Weighted clusters for the spin-1 bilinear-biquadratic model on a modulated dice lattice, J = (0.2, 1), b = −2

Spins 1 sit on an infinite dice lattice with a periodic pattern of couplings. Its 2D cell has nine sites (A, B1, B2, C1 to C6), and C1(0,−1) is C1 shifted by (0,−1) cells. Each cell's 18 bonds form two symmetry classes:
class 1, J₁ = 0.2: A–C1(0,−1), A–C2, A–C3, A–C4(0,−1), A–C5, A–C6 (making six-arm stars)
class 2, J₂ = 1: B1–C1, B1–C2, B1–C3, B1–C4, B1–C5(1,0), B1–C6(1,0), B2–C1(−1,0), B2–C2(−1,1), B2–C3, B2–C4, B2–C5, B2–C6(0,1) (making a connected net)
H = Σ J [Sᵢ·Sⱼ + b (Sᵢ·Sⱼ)²] counts each bond once, with b = −2 and ħ = 1. Bound the ground-state energy per site, e.

Bounds are rounded outwards (lower ones down, upper ones up). Gaps and percentages come from the printed numbers.

Let c₁, c₂ be the means of ⟨S·S⟩ over each class and q₁, q₂ those of ⟨(S·S)²⟩ over each class. Then e = (2/15)c₁ + (4/3)c₂ − (4/15)q₁ − (8/3)q₂. One bond has S·S = −2, −1, 1 at total spin 0, 1, 2, with levels −2, −0.6, −0.2 in class 1; −10, −3, −1 in class 2. Term by term, e ≥ −(2/3) × 2 − (4/3) × 10 > −14.6667.

Any state bounds e from above. These repeat a unit along the given cell vectors, perhaps with commuting or disjoint gates on top, so that interval arithmetic can evaluate them on the infinite lattice.
optimized unit | repeated by | e ≤
nine unentangled spins | (1,0) (0,1) | −7.3333
one 9-site cluster | (1,0) (0,1) | −7.9219
one 9-site cluster joined by three 3-site gates | (1,0) (0,1) | −8.1218

For Anderson's cluster bound, spread one cell's total couplings, 1.2 for c₁, 12 for c₂, −2.4 for q₁ and −24 for q₂, over the matching terms in a cluster, to make an operator W. Averaged over its symmetry copies, ⟨W⟩ = 9e in the ground state, so e ≥ λ/9 for its lowest eigenvalue λ. The weights can be tuned, and other terms added with weights that cancel over equivalent places, since neither changes that average. These are six of 35 clusters tried with tuned weights, each the best trade-off of bound and simplicity in its size range, except V, picked as a weaker contrast:
I, C1 with its three neighbours: C1, A(0,1), B1, B2(1,0)
II, a class-2 bond with three of its seven neighbours: B1, C1, C4, A(0,1), C5(1,0)
III, a class-2 bond with five of its seven neighbours: B1, C1, C4, A(0,1), C5(1,0), C3, C6(1,0)
IV, a class-2 bond with six of its seven neighbours: B1, C1, C5(1,0), B2(1,0), C4, A(0,1), C3, C2
V, a class-2 square with two of its ten neighbours and two further sites: B1, C3, B2, C4, A, A(0,1), C3(0,1), C4(0,−1)
VI, B1 with its six neighbours and three further sites: B1, C1, C2, C3, C4, C5(1,0), C6(1,0), A, A(1,0), A(0,1)

The table has certified lower bounds on e, with the number of free weights in brackets. The gap is from a row's best bound to the best trial state's energy, relative to 4.2107, that state's depth below the infinite-temperature energy −176/45.
cluster | sites | bonds by class | equal weights | tuned weights | added pair terms | added four-site terms | gap | seconds
I | 4 | 1+2 | −10.2373 | none free | none free | none free | 50% | <0.1
II | 5 | 2+3 | −9.5066 | −9.5054 (6) | none free | −9.5054 (7) | 33% | <0.1
III | 7 | 2+5 | −8.6432 | −8.6398 (10) | −8.6118 (24) | −8.6113 (61) | 12% | 3
IV | 8 | 2+7 | −8.9988 | −8.6173 (14) | −8.5822 (32) | −8.5813 (88) | 11% | 27
V | 8 | 4+4 | −10.5993 | −10.1393 (2) | none free | none free | 48% | 0.6
VI | 10 | 6+6 | −8.3919 | none free | none free | not run | 6.4% | 8
The 7 sites of III beat the 8 of V by 1.528.

Number the sites of VI from 1 to 10. Equal weights put 0.2 for c₁ on 2–10, 3–8, 4–8, 5–10, 6–9, 7–9; 2 for c₂ on 1–2, 1–3, 1–4, 1–5, 1–6, 1–7; −0.4 for q₁ on 2–10, 3–8, 4–8, 5–10, 6–9, 7–9; −4 for q₂ on 1–2, 1–3, 1–4, 1–5, 1–6, 1–7. For total Sᶻ = 0, 1, 2, 3, 4, W's lowest levels are −75.5271, −75.5271, −75.5271, −74.5574, −73.7619, and no other sector goes below the least of them. Interval Cholesky factorization proves W ≥ −75.5271, so e ≥ −8.3919.

So −8.3919 ≤ e ≤ −8.1218, which is 0.7885 to 1.0586 below the unentangled state's −7.3333. Diagonalizing 9 sites with periods (1,0) (0,1) gives an uncertified −8.3319.
uncertified mean | optimum of cluster VI | best trial state | difference × coefficient in e
c₁ | −1.2781 | −1.0305 | 0.0330
c₂ | −1.0779 | −1.0653 | 0.0168
q₁ | 2.4566 | 2.1134 | 0.0915
q₂ | 2.2984 | 2.2502 | 0.1285
The last column adds up to 0.2698, which differs from cluster VI's gap of 0.2701 owing to rounding.

Retuning cluster IV, without added terms, at other values of b gives these bounds, beside its uncertified means:
b | e ≥ | c₁ | c₂ | q₁ | q₂
−3.5 | −13.8760 | −1.29 | −1.04 | 2.67 | 2.37
−3 | −12.1188 | −1.30 | −1.06 | 2.66 | 2.37
−2.5 | −10.3653 | −1.31 | −1.08 | 2.64 | 2.36
−1.5 | −6.8769 | −1.32 | −1.12 | 2.59 | 2.34
−1 | −5.1486 | −1.33 | −1.15 | 2.56 | 2.32
0 | −1.7717 | −1.35 | −1.19 | 2.42 | 2.22
Used as a trial state at another b, the original ground state has energy e + ((2/15)q₁ + (4/3)q₂)(b + 2), which can't be below that row's bound. Since e ≤ −8.1218, b = 0 gives (2/15)q₁ + (4/3)q₂ ≥ (−1.7717 + 8.1218)/2 ≥ 3.175 and b = −3.5 gives (2/15)q₁ + (4/3)q₂ ≤ (−13.8760 + 8.1218)/(−1.5) ≤ 3.837.